Relaxation rate of a birth–death process with inflow

A count n = 0, 1, 2, … rises by one at rate b(n) = 8 (inflow) and falls by one at rate d(n) = 0.02n(n − 1)(n − 2) + 0.1n(n + 3) (three-body loss + recombination with an excess partner). Bound the generator's gap Δ, with no cut-off on n.

Bounds are rounded outwards (lower ones down, upper ones up), and the constant B in Hardy's inequality is rounded up. Percentages come from the printed bounds.

For any observable f, the differences f(n+1) − f(n) decay under a tridiagonal matrix whose row n is −d(n), a(n) = b(n) + d(n+1), −b(n+1). Constants drop out, so its lowest level is Δ. A positive trial vector with successive ratios v(n) gives Chen's Barta-type bound Δ ≥ inf κ(n), κ = a(n) − d(n)/v(n−1) − b(n+1)v(n).
With v = 1, κ = 0.06n² + 0.14n + 0.4, and runs 0.4, 0.6, 0.92, 1.36, 1.92, 2.6, …. Its least value is at n = 0, so Δ ≥ 2/5.

From π(n+1)/π(n) = b(n)/d(n+1), the equilibrium π runs 0.000092, 0.0018, 0.0148, 0.0616, 0.1503, 0.2313, 0.2372, 0.1695, 0.0873, 0.0335, 0.0098, 0.0022, …, with median 6. Hardy's inequality gives Δ ≥ 1/(4B), where B is the largest product of a tail's probability and the resistance Σ1/(πb) between it and the median. From the unrounded π, the largest on each side are 0.229 × 1.37 for n ≤ 4 and 0.133 × 1.26 for n ≥ 8. So Δ ≥ 1/(4 × 0.314) ≥ 0.796.

To force κ ≥ x, take p(n) = b(n+1)v(n) from the pivots p(n) = a(n) − x − b(n)d(n)/p(n−1):
n | b | d | a | p at x = 2.75, rounded down | at 2.76, up
0 | 8 | 0 | 8.4 | 5.65 | 5.64
1 | 8 | 0.4 | 9 | 5.683 | 5.673
2 | 8 | 1 | 9.92 | 5.762 | 5.75
3 | 8 | 1.92 | 11.28 | 5.864 | 5.849
4 | 8 | 3.28 | 13.2 | 5.975 | 5.954
5 | 8 | 5.2 | 15.8 | 6.087 | 6.054
6 | 8 | 7.8 | 19.2 | 6.198 | 6.133
7 | 8 | 11.2 | 23.52 | 6.313 | 6.151
8 | 8 | 15.52 | 28.88 | 6.462 | 5.935
9 | 8 | 20.88 | 35.4 | 6.8 | 4.496
10 | 8 | 27.4 | 43.2 | 8.214 | −8.314
11 | 8 | 35.2 | 52.4 | – | –
As p(10) ≥ b(11), continue with v = 1. Then κ(11 + j) − 2.75 ≥ 0.06j² + 1.46j + 6.45 ≥ 0, so Δ ≥ 2.75. The pivot −8.314 shows that a finite block has a level at or below 2.76, so Δ ≤ 2.76.

The same two tests, with x optimized:
pivots kept | tail v | Δ ≥ | Δ ≤ | width over the best upper bound | seconds
2 | 1 | 0.590 | 6.89 | 229% | 0.04
4 | 1 | 1.25 | 4.95 | 134% | 0.04
6 | 1 | 2.08 | 3.65 | 57% | 0.04
8 | 1 | 2.63 | 2.97 | 12% | 0.04
10 | 1 | 2.7446 | 2.773 | 1.0% | 0.04
12 | 1 | 2.75173 | 2.75262 | 0.032% | 0.04
14 | 1 | 2.75191 | 2.75193 | <0.001% | 0.04

So 2.75191 ≤ Δ ≤ 2.75193, a width of under 0.001% of the upper bound. Hardy reaches 29% of that bound, and v = 1 reaches 15%. The test function n has ⟨b⟩/Var n ≈ 8.00/2.64, about 1.10 times that bound (uncertified).